Weighted clusters for the spin-1/2 J–Q model on the pendant-spin face-centred cubic lattice, J = (1, 1), Q = 1

Spins 1/2 sit on the infinite face-centred cubic lattice with one extra site hanging from every site. Its 3D cell has two sites (A, B), and A(1,0,0) is A shifted by (1,0,0) cells. Each cell's seven bonds form two symmetry classes:
class 1, J₁ = 1: A–A(1,0,0), A–A(0,1,0), A–A(0,0,1), A–A(1,−1,0), A–A(1,0,1), A–A(0,1,1) (making a connected net)
class 2, J₂ = 1: A–B (to the pendant sites, making dimers)
H = Σ J Sᵢ·Sⱼ − Q Σ R counts each bond once, with Q = 1 and ħ = 1. Each cell has a term R on the rings A–A(0,0,1)–A(1,−1,1)–A(1,−1,0), A–A(0,1,0)–A(1,1,1)–A(1,0,1) and A–A(0,1,1)–A(1,1,1)–A(1,0,0). On a ring 1–2–3–4, R = Π₁₂Π₃₄ + Π₁₄Π₂₃, with the singlet projector Πᵢⱼ = 1/4 − Sᵢ·Sⱼ. Bound the ground-state energy per site, e.

Bounds are rounded outwards (lower ones down, upper ones up). Unless stated otherwise, gaps and percentages come from the printed numbers.

Let c₁, c₂ be the means of ⟨S·S⟩ over each class and r that of ⟨R⟩ over the rings. Then e = 3c₁ + 0.5 c₂ − 1.5 r. One bond has S·S = −3/4, 1/4 at total spin 0, 1, with levels −0.75, 0.25. R lies between 0 and 3/2. Term by term, e ≥ −(7/2) × 0.75 − (3/2) × 1.5 = −4.8750.

Any state bounds e from above. These repeat a unit along the given cell vectors, perhaps with commuting or disjoint gates on top, so that interval arithmetic can evaluate them on the infinite lattice.
optimized unit | repeated by | e ≤
four unentangled spins | (1,0,0) (1,−1,1) (0,1,1) | −0.875 + 10⁻⁶
one 16-site cluster | (2,0,2) (1,−1,−1) (0,2,0) | −0.9696
one 16-site cluster joined by two 4-site gates | (2,0,0) (1,0,2) (1,−2,0) | −1.0088

For Anderson's cluster bound, spread one cell's total couplings, 6 for c₁, 1 for c₂ and −3 for r, over the matching terms in a cluster, to make an operator W. Averaged over its symmetry copies, ⟨W⟩ = 2e in the ground state, so e ≥ λ/2 for its lowest eigenvalue λ. The weights can be tuned, and other terms added with weights that cancel over equivalent places, since neither changes that average. These are six of 38 clusters tried with tuned weights, each the best trade-off of bound and simplicity in its size range, except V, picked as a weaker contrast:
I, a class-1 square with three of its 30 neighbours: A, A(1,0,0), A(1,1,1), A(0,1,1), B(0,1,1), A(0,1,0), A(1,0,1)
II, a class-1 bond with seven of its 20 neighbours: A, A(1,0,0), B, A(1,1,1), A(1,−1,−1), A(0,1,0), A(0,0,−1), A(1,−1,0), A(1,0,1)
III, a class-1 bond with nine of its 20 neighbours: A, A(1,0,0), A(0,1,1), A(0,−1,−1), A(1,1,1), A(1,−1,−1), A(0,1,0), A(0,0,−1), A(1,−1,0), A(1,0,1), B(1,0,0)
IV, a class-1 bond with ten of its 20 neighbours: A, A(1,0,0), B, B(1,0,0), A(0,1,0), A(0,0,−1), A(1,−1,0), A(1,0,1), A(0,1,1), A(0,−1,−1), A(1,1,1), A(1,−1,−1)
V, a class-1 square with six of its 30 neighbours and two further sites: A, A(1,0,0), A(1,1,1), A(0,1,1), A(0,1,0), A(1,0,1), B(0,1,0), B(1,0,1), B, B(1,0,0), B(0,1,1), B(1,1,1)
VI, A with its 13 neighbours and two further sites: A, A(−1,0,0), A(0,1,1), A(0,−1,−1), A(0,−1,0), A(0,0,1), A(−1,1,0), A(−1,0,−1), A(1,0,0), A(0,1,0), A(0,0,−1), A(1,−1,0), A(1,0,1), B, A(−1,1,1), A(−1,−1,−1)

The table has certified lower bounds on e, with the number of free weights in brackets. The gap is from a row's best bound to the best trial state's energy, relative to 0.8213, that state's depth below the infinite-temperature energy −0.1875.
cluster | sites | bonds by class | equal weights | tuned weights | added pair terms | added four-site terms | gap | seconds
I | 7 | 12+1 | −1.9286 | −1.8536 (3) | −1.8483 (4) | −1.8482 (10) | 102% | 0.1
II | 9 | 17+1 | −2.4180 | −1.6991 (5) | −1.6580 (8) | −1.5279 (41) | 63% | 0.6
III | 11 | 25+1 | −1.6490 | −1.5171 (10) | −1.5020 (17) | −1.4156 (173) | 50% | 17
IV | 12 | 25+2 | −1.5918 | −1.5094 (6) | −1.4955 (10) | −1.4094 (87) | 49% | 5
V | 12 | 12+6 | −1.8176 | none free | none free | none free | 98% | 0.2
VI | 16 | 44+1 | −1.6595 | −1.3208 (18) | −1.2841 (40) | not run | 34% | 49
On VI, tuned weights close 52% of the gap from −1.6595 and added pair terms 5.6%. The 11 sites of III beat the 12 of V by 0.402.

Number the sites of IV from 1 to 12. Each row's terms share its weight evenly.
for | terms | equal weight | mean in a ground state of that W | tuned weight
c₁ | 1–2 | 0.24 | 0.014 | 0.68
c₁ | 1–5, 1–6, 1–7, 1–8, 2–5, 2–6, 2–7, 2–8 | 1.92 | −0.234 | 5.07
c₁ | 1–9, 1–10, 2–11, 2–12 | 0.96 | 0.087 | 1.06
c₁ | 5–6, 7–8 | 0.48 | 0.005 | 0.16
c₁ | 5–9, 5–11, 6–10, 6–12, 7–10, 7–12, 8–9, 8–11 | 1.92 | −0.334 | −0.15
c₁ | 9–11, 10–12 | 0.48 | 0.115 | −0.82
c₂ | 1–3, 2–4 | 1 | −0.291 | 1
r | 1–9–11–2, 10–1–2–12 | −1 | 0.211 | −1.77
r | 1–5–11–8, 5–9–8–2, 6–1–7–12, 10–6–2–7 | −2 | 0.868 | −1.23
Equal weights let c₁ be −0.334 on 5–9 but 0.115 on the equivalent 9–11. Tuning gives these two terms the weights −0.019 and −0.41, and both means become −0.156 in a mixture of the tuned W's lowest states. For total Sᶻ = 0, 1, 2, 3, 4, W's lowest levels are −3.0199, −3.0199, −3.0162, −3.0162, −3.0162, and no other sector goes below the least of them. With these rounded weights, interval Cholesky factorization proves W ≥ −3.0200, so e ≥ −1.5100. The table's −1.5094 comes from a separate certificate, with the weights tuned to seven decimals.

That optimum still tells apart operators that the lattice makes equivalent. Added terms equalize the sets (a) and (b) in turn, each the best of up to four tried, using three of the four further free weights.
set | added terms | mean just before its turn | weight
(a) | S·S on 1–11, 1–12, 2–9, 2–10 | 0.179 | −0.42
(a) | S·S on 5–8, 6–7 | 0.244 | 0.42
(b) | S·S on 1–4, 2–3 | 0.052 | −0.1
(b) | S·S on 3–5, 3–6, 3–7, 3–8, 4–5, 4–6, 4–7, 4–8 | 0.052 | −0.099
(b) | S·S on 3–9, 3–10, 4–11, 4–12 | 0.107 | 0.199
The nine earlier weights are now 0.727, 4.787, 1.462, 0, −0.284, −0.692, 1, −1.588, −1.412. With this rounding, W ≥ −2.9919, so e ≥ −1.4960, a gain of 0.014. With unrounded weights, the two steps bring 75% and 25% of the gain. The table's −1.4955 comes from a separate certificate, with all ten free weights tuned to seven decimals.

The best lower bound is the table's entry for VI with added pair terms, whose certificate isn't printed. So −1.2841 ≤ e ≤ −1.0088, which is 0.1338 to 0.4091 below the unentangled state's −0.875.
uncertified mean | optimum of cluster VI | best trial state | difference × coefficient in e
c₁ | −0.1263 | −0.1042 | 0.0663
c₂ | −0.2826 | −0.3064 | −0.0119
r | 0.5092 | 0.3620 | 0.2208
The last column adds up to 0.2752, which differs from cluster VI's gap of 0.2753 owing to rounding.

Retuning cluster IV, without added terms, at other values of Q gives these bounds, beside its uncertified means:
Q | e ≥ | c₁ | c₂ | r
0.25 | −0.8405 | −0.15 | −0.39 | 0.51
0.5 | −1.0490 | −0.15 | −0.29 | 0.59
0.75 | −1.2752 | −0.16 | −0.23 | 0.62
1.25 | −1.7478 | −0.16 | −0.16 | 0.64
1.5 | −1.9885 | −0.16 | −0.14 | 0.64
2 | −2.4740 | −0.16 | −0.11 | 0.65
Used as a trial state at another Q, the original ground state has energy e + (−1.5 r)(Q − 1), which can't be below that row's bound. Since e ≤ −1.0088, Q = 2 gives r ≤ (−2.4740 + 1.0088)/(−1.5) ≤ 0.977 and Q = 0.25 gives r ≥ (−0.8405 + 1.0088)/1.125 ≥ 0.149.